Quantum free energy of scalar vibrations on a three-dimensional net with coordination 3, 5 and 6 at T = 1/4

The infinite net has sites A, B, C and D in each cell (r₁,r₂,r₃). The bonds are A–A(0,0,1), A–B, A–B(−1,0,0), A–C, A–C(0,−1,0), B–C, B–C(0,−1,0), B–D, B–D(0,−1,0), C–D(−1,0,0) and their translates, where a bare letter means cell 0. Each site has one displacement u, with mass 1 and a pinning energy (1/2)u². Bonds have energy ½κ(u − u′)², with κ = 1 on every bond. With ħ and Boltzmann's constant 1, bound W, the excess of the quantum over the classical free energy per mode.

Bounds are rounded outwards (lower ones down, upper ones up), and the gaps between them come from the printed numbers.

W is the mean of g = T ln(sinh y/y), y = 2√x, over the eigenvalues x = ω² of D, the matrix of force constants. As a sum of T ln(1 + x/ν²) over Matsubara frequencies ν, g(x) has derivatives of alternating sign. The absolute entries of D map the site weights (6, 5, 4, 2) to (72, 59, 48, 22), at most 12 times as much, so x ≤ 12, and pinning gives x ≥ 1.

Summing the squares in a row of Dᵏ gives the diagonal of D²ᵏ.
At A, D²: 7² + 6×1² = 55; D⁴: 55² + 3×14² + 3×12² + 2×2² + 20×1² = 4073; D⁶: 463² + 160² + 2×158² + 2×119² + 118² + 2×34² + 4×21² + 10×19² + 2×18² + 2×17² + 2×15² + 2×4² + 16×2² + 32×1² = 341633.
At B, D²: 7² + 6×1² = 55; D⁴: 55² + 14² + 3×12² + 2×11² + 4×2² + 10×1² = 3921; D⁶: 457² + 160² + 2×119² + 118² + 2×103² + 4×36² + 2×21² + 2×19² + 4×17² + 2×15² + 2×4² + 2×3² + 8×2² + 26×1² = 306415.
At C, D²: 6² + 5×1² = 41; D⁴: 41² + 4×12² + 10² + 5×2² + 8×1² = 2385; D⁶: 304² + 4×119² + 85² + 4×36² + 32² + 6×19² + 2×16² + 4×4² + 2×3² + 10×2² + 22×1² = 165315.
At D, D²: 4² + 3×1² = 19; D⁴: 19² + 2×11² + 10² + 3×2² + 8×1² = 723; D⁶: 108² + 2×103² + 85² + 2×34² + 32² + 2×16² + 6×15² + 2×4² + 8×2² + 14×1² = 45383.

For k = 0, 1, …, the moments mₖ = ⟨xᵏ⟩ begin 1, 6, 85/2, 333, 5551/2, 24076, 429373/2, 3907041/2. The means of (12 − x)xᵏ begin 6, 59/2, 177, 2441/2, 9230, 148451/2. Those of (x − 1)xᵏ begin 5, 73/2, 581/2, 4885/2, 42601/2, 381221/2, and with both factors 47/2, 295/2, 2087/2, 16019/2.

A Gauss, Radau or Lobatto rule replaces the spectrum by a few weighted nodes with the same moments up to order K, fixing none, one or both ends of x's range as nodes. The others are the roots of a polynomial that is orthogonal under the weight which vanishes at those ends. The rule integrates a Hermite interpolant of g, whose remainder has one sign, so rules with a node at 1 give lower bounds and the others upper bounds.
K = 1: Lobatto gives (6/11) g(1) + (5/11) g(12) ≈ 0.0812 + 0.4886, so W ≥ 0.569.
   Gauss gives g(6), so W ≤ 0.655.
K = 2: Radau gives (13/63) g(1) + (50/63) g(73/10) ≈ 0.0307 + 0.5999, so W ≥ 0.630.
   Radau gives (72/85) g(59/12) + (13/85) g(12) ≈ 0.4769 + 0.1644, so W ≤ 0.642.
K = 3: Lobatto gives (767/5456) g(1) + 0.77814 g(295/47) + (481/5918) g(12) ≈ 0.02092 + 0.52639 + 0.08736, so W ≥ 0.6346.
   Gauss, from the roots of 2x² − 24x + 59, gives 0.5000 g((12 − √26)/2) + 0.5000 g((12 + √26)/2) ≈ 0.213619 + 0.423584, so W ≤ 0.6373.
K = 4: Radau, from the roots of 481x² − 6437x + 19044, gives 0.06605 g(1) + 0.536247 g(4.41519) + 0.397700 g(8.96735) ≈ 0.009829 + 0.277967 + 0.348585, so W ≥ 0.63638.
   Radau, from the roots of 767x² − 8406x + 18703, gives 0.4172 g(3.104) + 0.552252 g(7.85540) + 0.03057 g(12) ≈ 0.16376 + 0.44023 + 0.03286, so W ≤ 0.63685.
K = 5: Lobatto, from the roots of 2766x² − 34307x + 92509, gives 0.04858 g(1) + 0.47695 g(3.9623) + 0.45854 g(8.4408) + 0.01593 g(12) ≈ 0.00723 + 0.22727 + 0.38492 + 0.01712, so W ≥ 0.63654.
   Gauss, from the roots of 1729x³ − 30862x² + 163529x − 245296, gives 0.27148 g(2.5578) + 0.440723 g(5.91589) + 0.2878 g(9.376) ≈ 0.09102 + 0.28530 + 0.26036, so W ≤ 0.63668.
K = 6: Radau, from the roots of 27725x³ − 543651x² + 3274902x − 5864324, gives 0.028227 g(1) + 0.353746 g(3.26864) + 0.3908944 g(6.742370) + 0.227133 g(9.59768) ≈ 0.0042003 + 0.1447415 + 0.2787745 + 0.2089036, so W ≥ 0.636619.
   Radau, from the roots of 65159x³ − 1085295x² + 5310433x − 7347853, gives 0.2215 g(2.363) + 0.418703 g(5.31731) + 0.3528635 g(8.976103) + 0.006908 g(12) ≈ 0.069552 + 0.250173 + 0.309501 + 0.007425, so W ≤ 0.636651.

Gaps are relative to the last row's midpoint, W ≈ 0.637, and K = 9 is skipped.
K | W ≥ | W ≤ | gap/W
6 | 0.636619 | 0.636651 | 0.0050%
7 | 0.6366291 | 0.6366382 | 0.0014%
8 | 0.6366344 | 0.6366367 | 0.00036%
10 | 0.63663546 | 0.63663565 | 3.0×10⁻⁵%
These rules and 16 exact moments took 0.1 s. The Wigner–Kirkwood series begins 1 − 17/18 + 592/315 − 3172/675 ≈ −2.764, with growing terms from the second on. At K = 8, knowing only x ≤ 24 gives W ≤ 0.6366374, and having no ceiling W ≤ 0.6366382, which multiply the gap by 1.3 and 1.7. A floor of 0 in place of 1 gives W ≥ 0.6366328, which multiplies it by 1.7.

Doubling the mass of every B changes the moments to 1, 41/8, 509/16, 7139/32, 108465/64, …, and K = 10 then gives 0.56366548 ≤ W′ ≤ 0.56366580. The reduced isotopic partition-function ratio r per B has ln r = 4(W − W′)/T, so 1.1675145 ≤ ln r ≤ 1.1675228, where Bigeleisen and Mayer's first-order formula gives 2.33.